Quantum bond vibrations in a C₂₂H₁₆ skeleton with two five-membered rings, one six-membered ring and one eight-membered ring

In a Su–Schrieffer–Heeger model without Coulomb terms, 22 π electrons in all, each of spin ½, move on 22 carbon atoms, bonded along 1–2–3–4–5–6–7–8–9–10–11–12–13–14–4, 1–22–21–3, 5–12, 9–15–16–17–18–19–20–15. The one-electron matrix h has −t on each of the 25 bonds, and each t is the coordinate of its own untruncated oscillator, with the potential (t − 1)²/κ and the quantum ω. In units of an unstrained bond's hopping, κ = 0.5 and ω = 0.2. Enclose the ground energy E, counted from the free oscillators' zero-point energy.

Bounds are rounded outwards (lower ones down, upper ones up), and both terms of a bond's energy are rounded so as to lower it. The tables' gaps come from the printed numbers.

At t = 1, det(x + h) = x(x − 1)(x + 1)(x² + x − 1)(x¹⁷ − x¹⁶ − 22x¹⁵ + 21x¹⁴ + 199x¹³ − 182x¹² − 956x¹¹ + 842x¹⁰ + 2627x⁹ − 2243x⁸ − 4128x⁷ + 3445x⁶ + 3465x⁵ − 2854x⁴ − 1274x³ + 1048x² + 92x − 78). The occupied Hückel levels are −2.440, −2.236, −2.012, −1.725, −1.496, −1.219, −1.000, −0.887, −0.850, −0.618, −0.316, which before rounding give −29.600. A Lewis structure that doubles 1–2, 3–4, 5–12, 6–7, 8–9, 10–11, 13–14, 15–20, 16–17, 18–19, 21–22, at t = 1.5, gives E ≤ −11·2.5 = −27.5.

At any geometry the electrons' energy is at least −tr|X|, with X = h − μ, and tr|X| ≤ tr(A + XA⁻¹X)/2 for every matrix A > 0. That is quadratic in the t's, so H lies above a set of softened harmonic oscillators. For μ = 0 and a diagonal A, each atom adds −A/2. A bond gains −ct², with c the mean of 1/A on its two atoms, and its ground energy is −c/(1 − κc) + (ω/2)(√(1 − κc) − 1).
A = 2, as in McClelland's bound, gives E ≥ −22·1 − 25(0.6667 + 0.0134) = −39.0025. Better, take A = 1.9 on the 16 atoms with two bonds and 2.3 on the six atoms with three bonds:
eleven bonds of type 2–2: c = 10/19, 1 − κc = 14/19, energy −0.7143 − 0.0142
ten bonds of type 2–3: c = 210/437, 1 − κc = 332/437, energy −0.6326 − 0.0129
four bonds of type 3–3: c = 10/23, 1 − κc = 18/23, energy −0.5556 − 0.0116
So E ≥ −(16·1.9 + 6·2.3)/2 − 11·0.7285 − 10·0.6455 − 4·0.5672 = −38.8373.

From above, relaxing the bonds to t = 1 + κp, with p the bond order, moves the levels to −3.10, −2.88, −2.62, −2.26, −1.98, −1.56, −1.34, −1.15, −1.12, −0.84, −0.45, at an elastic cost of 4.527. From the unrounded levels, that determinant gives E ≤ −34.109, and mixing in states with one phonon and one electron–hole pair gives E ≤ −34.235 (50 ms). The unrounded levels' HOMO–LUMO gap goes from 0.316 to 0.552. The tables give upper minus lower bound relative to the upper bound's gain over Hückel, here 4.635. The choice A = |X|, with μ at the Fermi level, makes the inequality exact at one geometry. At the relaxed one its diagonal is 1.68, 1.63, 1.95, 1.93, 1.92, 1.63, 1.69, 1.63, 1.94, 1.64, 1.64, 1.94, 1.66, 1.65, 2.05, 1.72, 1.79, 1.75, 1.79, 1.72, 1.63, 1.68. The first two rows are worked above, and each later bound is a separate certificate with a full matrix A.
A | E ≥ | gap
a number | −39.0025 | 103%
by number of bonds | −38.8373 | 99%
|X| with every t ≈ 1.30 | −36.840 | 56%
|X| at the relaxed geometry | −34.820 | 13%
optimized (30 ms) | −34.756 | 11%

At the relaxed geometry the comparison potential touches the true one and is convex, so for classical nuclei that geometry is the global minimum (to 10⁻⁶ in energy). The optimized A leaves frequencies of 0.58 to 0.88 times ω. Against the determinant it loses 0.647, 7.5% of that in the potential's minimum and 92.5% in zero-point energy, while the phonon admixture gains 0.126. Uncertified:
bonds | Hückel p | relaxed t | mean t in the lower bound
1–2, 21–22 | 0.67 | 1.34 | 1.35
1–22 | 0.62 | 1.30 | 1.28
2–3, 3–21 | 0.58 | 1.29 | 1.27
3–4 | 0.42 | 1.21 | 1.22
4–5 | 0.54 | 1.27 | 1.25
4–14 | 0.59 | 1.29 | 1.28
5–6 | 0.66 | 1.35 | 1.32
5–12 | 0.32 | 1.13 | 1.17
6–7 | 0.55 | 1.26 | 1.28
7–8 | 0.72 | 1.38 | 1.34
8–9 | 0.49 | 1.23 | 1.26
9–10, 11–12 | 0.63 | 1.33 | 1.29
9–15 | 0.41 | 1.19 | 1.20
10–11 | 0.59 | 1.29 | 1.32
12–13 | 0.60 | 1.30 | 1.28
13–14 | 0.66 | 1.33 | 1.34
15–16, 15–20 | 0.60 | 1.31 | 1.30
16–17, 19–20 | 0.68 | 1.34 | 1.34
17–18, 18–19 | 0.66 | 1.33 | 1.32

one change | range of relaxed t | E ≥, relaxed A | E ≥, optimized A | E ≤ | gap
ω = 0.03 | as above | −34.216 | −34.214 | −34.130 | 1.9%
ω = 0.3 | as above | −35.176 | −35.047 | −34.288 | 16%
ω = 0.5 | as above | −35.887 | −35.590 | −34.380 | 25%
ω = 1 | as above | −37.663 | −36.816 | −34.559 | 46%
κ = 0.1 | 1.03 to 1.07 | −30.664 | −30.657 | −30.530 | 14%
κ = 0.2 | 1.06 to 1.15 | −31.715 | −31.697 | −31.459 | 13%
κ = 0.3 | 1.09 to 1.22 | −32.756 | −32.724 | −32.385 | 12%
κ = 1.2 | 1.26 to 1.99 | unstable | −41.772 | −40.716 | 9.5%
κ = 1.5 | 1.32 to 2.35 | unstable | −44.785 | −43.549 | 8.9%